Counting the bound states of the hyperbolic screened Coulomb potential

In the continuum in three dimensions, H = −½∇² + V(r) in atomic units, with V(r) = −0.05/sinh(0.05r). For E = 0, −0.01 and −0.04, limit the number N(ℓ) of levels below E with angular momentum ℓ, and the total Σ(2ℓ + 1)N(ℓ).

Limits and their constants are rounded outwards to the digits shown (lower ones down, upper ones up), before being turned into whole counts. The tables' limits and the percentages come from the printed numbers.

In t = ln r, N(ℓ) counts the levels of −d²/dt² − q below −λ², where λ = ℓ + ½ and q = r²(E − V)/0.5. At E = 0, q = 0.1r²/sinh(0.05r), which peaks at r ≈ 38. As q ≤ 44.19 ≤ 7.5², only ℓ ≤ 6 can count (Hardy). Each nodal interval needs its own share of ∫q₊^p dt, where q₊ = max(q, 0) (Bargmann for p = 1, otherwise Glaser–Martin–Grosse–Thirring):
∫q₊ dt ≈ 98.696, times 1/2, gives N ≤ 49.35/λ
∫q₊² dt ≈ 2884.9, times 3/16, gives N ≤ 541.0/λ³
∫q₊⁴ dt ≈ 3840900, times 945/8192, gives N ≤ 443100/λ⁷
∫√q₊ dt ≈ 23.452, times 2/π, gives N ≤ 14.94, as V is monotonic (Calogero–Cohn)
Solvable wells in t, with y ∝ r^b, give both limits. Morse's c + A(2y − y²) has ⌈(√A − √(λ² − c))/|b| − ½⌉ levels. Pöschl and Teller's c + Ay/(1 + y)² has ⌈(√(A + b²/4) − 2√(λ² − c))/b − ½⌉ levels. A negative count means none. Interval arithmetic proves:
(a) Aimed at ℓ = 4, y = (r/41)^(3/4) allows q ≥ −11.3 + 53(2y − y²), so N ≥ ⌈9.206 − 4√(λ² + 11.3)/3⌉.
(b) Aimed at ℓ = 0, y = r/41 allows q ≥ −0.1 + 43(2y − y²), so N ≥ ⌈6.057 − √(λ² + 0.1)⌉.
(c) Aimed at ℓ = 4, y = (r/35)² allows q ≤ 8.87 + 148y/(1 + y)², so N ≤ ⌈5.604 − √(λ² − 8.87)⌉ for λ² > 8.87.
(d) Aimed at ℓ = 0, y = (r/30)^(5/4) allows q ≤ 0.06 + 184y/(1 + y)², so N ≤ ⌈10.364 − 8√(λ² − 0.06)/5⌉.
The table has the three integral limits that depend on λ, which are to be rounded down, and the lettered ones, which are to be rounded up. Then come the range that all the limits prove, Calogero and Cohn's included, and the true N from a validated node count.
ℓ | p=1 | p=2 | p=4 | (a) | (b) | (c) | (d) | proved | N
0 | 98.7 | 4330 | 56800000 | 4.67 | 5.46 | none | 9.67 | 6–10 | 7
1 | 32.9 | 161 | 26000 | 4.29 | 4.52 | none | 7.997 | 5–8 | 6
2 | 19.8 | 34.7 | 726 | 3.62 | 3.53 | none | 6.39 | 4–7 | 5
3 | 14.1 | 12.7 | 68.9 | 2.73 | 2.54 | 3.77 | 4.78 | 3–4 | 4
4 | 10.97 | 5.94 | 11.9 | 1.71 | 1.54 | 2.24 | 3.18 | 2–3 | 2
5 | 8.98 | 3.26 | 2.92 | 0.61 | 0.54 | 0.99 | 1.58 | 1 | 1
6 | 7.60 | 1.97 | 0.91 | −0.56 | −0.46 | −0.17 | −0.02 | 0 | 0
The total, 107, is bracketed by 6 + 15 + 20 + 21 + 18 + 11 = 91 and 10 + 24 + 35 + 28 + 27 + 11 = 135. For ℓ ≤ 6, Bargmann alone allows 656, and all the integrals 277. Numerically, as λ rises from ½, N drops at λ ≈ 0.904, 1.766, 2.635, 3.514, 4.402, 5.299 and 6.204. These have Σλ ≈ 24.724 and Σλ³ ≈ 540.82, which are 50% and 99.97% of their Lieb–Thirring limits, 49.35 and 541.0.

At E = −0.01, q = 0.02r²(5/sinh(0.05r) − 1), which peaks at r ≈ 23 and vanishes at 46.2. As q ≤ 26.67 ≤ 5.5², only ℓ ≤ 4 can count. The integrals are about 50.998, 899.97, 436920 and 15.674, so N ≤ 25.499/λ, 168.745/λ³, 50410/λ⁷ and 9.98.
(a) Aimed at ℓ = 0, y = r/23 allows q ≥ −0.08 + 24(2y − y²), so N ≥ ⌈4.398 − √(λ² + 0.08)⌉.
(b) Aimed at ℓ = 3, y = (r/20)^(5/2) allows q ≤ 7.22 + 88y/(1 + y)², so N ≤ ⌈3.286 − 4√(λ² − 7.22)/5⌉ for λ² > 7.22.
(c) Aimed at ℓ = 0, y = (r/22)^(3/4) allows q ≤ 27(2y − y²), so N ≤ ⌈6.429 − 4λ/3⌉.
ℓ | p=1 | p=2 | p=4 | (a) | (b) | (c) | proved | N
0 | 50.998 | 1350 | 6460000 | 3.82 | none | 5.77 | 4–6 | 4
1 | 16.9994 | 49.999 | 2960 | 2.87 | none | 4.43 | 3–5 | 4
2 | 10.2 | 10.8 | 82.6 | 1.88 | none | 3.10 | 2–4 | 3
3 | 7.29 | 3.94 | 7.84 | 0.88 | 1.50 | 1.77 | 1–2 | 2
4 | 5.67 | 1.86 | 1.35 | −0.12 | 0.40 | 0.43 | 0–1 | 1
The total, 54, is bracketed by 4 + 9 + 10 + 7 = 30 and 6 + 15 + 20 + 14 + 9 = 64.

At E = −0.04, q = 0.02r²(5/sinh(0.05r) − 4), which peaks at r ≈ 11 and vanishes at 21.0. As q ≤ 11.26 ≤ 3.5², only ℓ ≤ 2 can count. The integrals are about 21.971, 164.04, 14199 and 10.350, so N ≤ 10.99/λ, 30.76/λ³, 1638/λ⁷ and 6.59.
(a) Aimed at ℓ = 2, y = r/10 allows q ≥ −1.14 + 12(2y − y²), so N ≥ ⌈2.964 − √(λ² + 1.14)⌉.
(b) Aimed at ℓ = 0, y = r/9.2 allows q ≥ −0.02 + 9.4(2y − y²), so N ≥ ⌈2.565 − √(λ² + 0.02)⌉.
(c) Aimed at ℓ = 2, y = r/11 allows q ≤ 1.67 + 9.6(2y − y²), so N ≤ ⌈2.599 − √(λ² − 1.67)⌉ for λ² > 1.67.
(d) Aimed at ℓ = 0, y = r/13 allows q ≤ 13(2y − y²), so N ≤ ⌈3.106 − λ⌉.
ℓ | p=1 | p=2 | p=4 | (a) | (b) | (c) | (d) | proved | N
0 | 21.98 | 247 | 210000 | 1.78 | 2.04 | none | 2.61 | 3 | 3
1 | 7.33 | 9.12 | 95.9 | 1.12 | 1.05 | 1.84 | 1.61 | 2 | 2
2 | 4.40 | 1.97 | 2.69 | 0.24 | 0.06 | 0.46 | 0.61 | 1 | 1
The total is exactly 3 + 6 + 5 = 14.